An electron in a spherical shell with a metal core: local-energy bounds

In effective atomic units, H = −½∇² − 0.5/(r² − 1) acts in the 3D continuum region 1 < r < 3, with ψ = 0 on both walls. The potential is the attraction to the electron's image in a grounded metal core. Bound E, the lowest level with ℓ = 1, from both sides. Levels are counted within that sector.

Bounds are rounded outwards (lower ones down, upper ones up). Gaps come from the printed numbers.

Put r = 1 + 2x and write the radial function as f(x)/r. On 0 < x < 1,
  Hf = [−(x + 5x² + 8x³ + 4x⁴)f″ − (1 − 4x − 4x²)f]/(8x + 40x² + 64x³ + 32x⁴).
The boundary conditions are f(0) = 0 and f(1) = 0. If f > 0 inside, E lies between the extremes of the local energy e = Hf/f (Barta). For e to stay finite, f needs f″(0) = −f′(0) and f″(1) = 0.

Degree 4 allows:
  f = x(1 − x)(6 + 3x − 4x²) = 6x − 3x² − 7x³ + 4x⁴,
  f′ = 6 − 6x − 21x² + 16x³,
  f″ = −6 − 42x + 48x²,
  (8x + 40x² + 64x³ + 32x⁴)·Hf = 99x² + 229x³ + 76x⁴ − 228x⁵ − 176x⁶,
  e = (99 + 328x + 404x² + 176x³)/(48 + 264x + 472x² + 224x³ − 160x⁴ − 128x⁵).
Expand both polynomials in x^j(1 − x)^(5 − j):
j | numerator | denominator | ratio
0 | 99 | 48 | 2.063
1 | 823 | 504 | 1.633
2 | 2706 | 2008 | 1.348
3 | 4346 | 3704 | 1.173
4 | 3371 | 3000 | 1.124
5 | 1007 | 720 | 1.399
The denominators are positive, so f has no other zero and e is a weighted mean of the ratios. Rows 4 and 0, rounded outwards, prove 1.123 ≤ E ≤ 2.063.

Degree 6 does better:
  f = x(1 − x)(14 + 7x + 4x² − 20x³ + 8x⁴) = 14x − 7x² − 3x³ − 24x⁴ + 28x⁵ − 8x⁶,
  f′ = 14 − 14x − 9x² − 96x³ + 140x⁴ − 48x⁵,
  f″ = −14 − 18x − 288x² + 560x³ − 240x⁴,
  (8x + 40x² + 64x³ + 32x⁴)·Hf = 151x² + 521x³ + 1064x⁴ − 320x⁵ − 2104x⁶ − 240x⁷ + 928x⁸,
  e = (151 + 672x + 1736x² + 1416x³ − 688x⁴ − 928x⁵)/(112 + 616x + 1208x² + 896x³ − 256x⁴ − 832x⁵ − 128x⁶ + 256x⁷).
Expand both polynomials in x^j(1 − x)^(7 − j):
j | numerator | denominator | ratio
0 | 151 | 112 | 1.348
1 | 1729 | 1400 | 1.235
2 | 8939 | 7256 | 1.232
3 | 25461 | 20096 | 1.267
4 | 41061 | 31648 | 1.297
5 | 36115 | 27448 | 1.316
6 | 15513 | 11544 | 1.344
7 | 2359 | 1872 | 1.260
Rows 2 and 0, rounded outwards, prove 1.231 ≤ E ≤ 1.349. Subdivision sharpens that to 1.257 ≤ E ≤ 1.349, with e least near x = 0.19.

The next level in the sector is Δ ≈ 3.65 higher. Polynomials fitted to flatten e about a numerical solution's energy, checked exactly, give:
degree | lower | upper | gap/Δ | seconds
6 | 1.252 | 1.338 | 0.024 | 0.008
8 | 1.285 | 1.298 | 0.0036 | 0.01
10 | 1.2905 | 1.2919 | 3.8e-4 | 0.02
12 | 1.29109 | 1.29123 | 3.8e-5 | 0.02
15 | 1.2911597 | 1.2911637 | 1.1e-6 | 0.02
18 | 1.29116162 | 1.29116174 | 3.3e-8 | 0.03

At E ≈ 1.291 the eigenfunction's series begins x − 0.5x² − 0.138x³ − 2.68x⁴ + 5.82x⁵, and f/14 begins x − 0.5x² − 0.214x³ − 1.71x⁴ + 2x⁵. The printed f of degree 6 has ⟨r⟩ ≈ 1.997, against 1.994 for the eigenfunction (both uncertified). Its bounds are 0.025 Δ apart, while its mean energy is only 2.1e-5 Δ above E (from unrounded values).

The sector's lowest level of H + gr² is concave in g, with slope ⟨r²⟩. Local-energy bounds put it above 1.33218 at g = 0.01, above 1.25002 at g = −0.01 and below 1.29117 at g = 0. The two chords give 4.101 ≤ ⟨r²⟩ ≤ 4.115.